Classical Heisenberg spins on the centred rectangular lattice, with J₁, J₂ and J₄

The infinite centred rectangular lattice consists of the integer points (x, y) with x + y even, with metric R² = x² + 2y². Each site has a classical unit vector S in three dimensions, and H = Σ J Sᵢ·Sⱼ, counting each pair once, with couplings labelled by symmetry class.

class | R² | example | pairs per site
1 | 3 | (0,0) to (1,1) | 2
2 | 4 | (0,0) to (2,0) | 1
4 | 11 | (0,0) to (3,1) | 2

Bound the ground-state energy per site, E₀, for (J₁, J₂, J₄) = (−8, 3, 2), (3, 3, −1), (10, −3, −3) and (−3, 2, −2).

Decimal bounds are rounded outwards (lower ones down, upper ones up). The field that saturates the spins is rounded up, and gaps come from the printed bounds.

The Luttinger–Tisza method relaxes |S| = 1 on every site to ⟨|S|²⟩ = 1 on average. The energy is then a quadratic form in Fourier modes, so E₀ ≥ min λ(k), where λ is Λ = ½ Σ J e^(ik·r), summed over the separations r. Here k·r = ux + vy.
Λ = 2J₁ cos u cos v + J₂ cos 2u + 2J₄ cos 3u cos v

Symmetric points of the zone give:
k₁ = (0°, 0°): 2J₁ + J₂ + 2J₄
k₂ = (90°, 90°): −J₂
k₃ = (0°, 180°): J₂ − 2J₁ − 2J₄

For (−8, 3, 2), in terms of each class's mean C = ⟨Sᵢ·Sⱼ⟩, the energy per site is E = −16C₁ + 3C₂ + 4C₄ ≥ −23. A squared sum of the spins a, b, c, … of a cluster is never negative, and averaging it over the cluster's symmetry images constrains these means. Brackets give the classes of its pairs. Elaborate squares can do better than simple ones, but are listed only where they match the best bound from λ.
On the triangle a (−2,0), b (0,0), c (1,1) [bc in class 1; ab in 2; ac in 4], L₁ = ⟨|a − b + c|²⟩ = 3 − 2C₁ − 2C₂ + 2C₄ ≥ 0.
On the triangle a (0,0), b (2,0), c (1,1) [ac, bc in 1; ab in 2], L₂ = ⟨|a + b − c|²⟩ = 3 − 4C₁ + 2C₂ ≥ 0.
On the sites of L₁, ⟨|a − b + 2c|²⟩ = 6 − 4C₁ − 2C₂ + 4C₄, so L₃ = 3 − 2C₁ − C₂ + 2C₄ ≥ 0. So E + 15 = L₁ + 3L₂ + L₃ ≥ 0.
In floating point, λ = −9, −3, 15 at the symmetric points. A numerical search suggests the line k = (q, 0). Along it, with t = cos q, λ = 16t³ + 6t² − 28t − 3, which is least at t = 0.6489. The least found is −14.2710, at k = (49.5°, 0°). A grid of N steps along each reciprocal period misses at most B(2π/N)²/8, where B sums bounds on Λ's second derivatives in those phases. With B = 42, the grids N = 8, 64, 8192 (refined only where needed, in interval arithmetic) have the least λ = −14.1421, −14.2632, −14.2710, and so prove E₀ ≥ −17.4, −14.314, −14.2711.
Coplanar spins at azimuth k·r on the site at r, with k = (49.5°, 0°), all at polar angle 90° (as whenever none is given), have C = (0.64945, −0.15643, −0.85264) and E ≤ −14.2710. So −14.2711 ≤ E₀ ≤ −14.2710. Relative to the size of the upper bound, the gaps were 61% (bonds), 5.1% (squares) and 0.00070% (Luttinger–Tisza, all from the grid and rounding). The lower bound used only ⟨|S|²⟩ = 1, so it holds for every mode. The uniform mode has eigenvalue −9, so at magnetization M, E ≥ −14.2711 + 5.2711M², and a field h ≥ 10.55, which adds −hM, saturates the spins.

For (3, 3, −1), E = 6C₁ + 3C₂ − 2C₄ ≥ −11.
On the sites of L₂, L₄ = ⟨|a + b + c|²⟩ = 3 + 4C₁ + 2C₂ ≥ 0. So E + 13/2 = (3/2)L₄ + 2(1 − C₄) ≥ 0.
Here λ = 7, −3, −1 at the symmetric points. A numerical search suggests the line k = (q, 0). Along it, with t = cos q, λ = −8t³ + 6t² + 12t − 3, which is least at t = −1/2. The least found is −13/2, at k = (120°, 0°).
Coplanar spins with k = (120°, 0°) have C = (−1/2, −1/2, 1) and E = −13/2. So E₀ = −13/2. The gaps were 69% (bonds) and 0 (squares).

For (10, −3, −3), E = 20C₁ − 3C₂ − 6C₄ ≥ −29.
On the parallelogram a (0,0), b (2,0), c (−1,1), d (1,1) [ac, ad, bd in 1; ab, cd in 2; bc in 4], ⟨|a − b + c − d|²⟩ = 4 + 2C₁ − 4C₂ − 2C₄, so L₅ = 2 + C₁ − 2C₂ − C₄ ≥ 0.
On the sites of L₁, L₆ = ⟨|b + c − a|²⟩ = 3 + 2C₁ − 2C₂ − 2C₄ ≥ 0.
On the sites of L₂, ⟨|a + b + 2c|²⟩ = 6 + 8C₁ + 2C₂, so L₇ = 3 + 4C₁ + C₂ ≥ 0. So E + 79/4 = (1/2)L₅ + (11/4)L₆ + (7/2)L₇ ≥ 0.
Here λ = 11, 3, −17 at the symmetric points. A numerical search suggests the line k = (q, 180°). Along it, with t = cos q, λ = 24t³ − 6t² − 38t + 3, which is least at t = 0.8146. The least found is −18.9631, at k = (35.5°, 180°). With B = 56, the grids N = 8, 64, 8192 have the least λ = −18.3848, −18.9480, −18.9631, and so prove E₀ ≥ −22.8, −19.016, −18.9632.
Coplanar spins with k = (35.5°, 180°) have C = (−0.814116, 0.325568, 0.284015) and E ≤ −18.9631. So −18.9632 ≤ E₀ ≤ −18.9631. The gaps were 53% (bonds), 4.1% (squares) and 0.00053% (Luttinger–Tisza, all from the grid and rounding).

For (−3, 2, −2), E = −6C₁ + 2C₂ − 4C₄ ≥ −12.
On the sites of L₁, ⟨|2c − a − b|²⟩ = 6 − 4C₁ + 2C₂ − 4C₄, so L₈ = 3 − 2C₁ + C₂ − 2C₄ ≥ 0. So E + 8 = 2L₈ + 2(1 − C₁) ≥ 0.
Here λ = −8, −2, 12 at the symmetric points. The least found is −8, at k₁.
Collinear spins with k = (0°, 0°) have C = (1, 1, 1) and E = −8. So E₀ = −8. The gaps were 50% (bonds) and 0 (squares).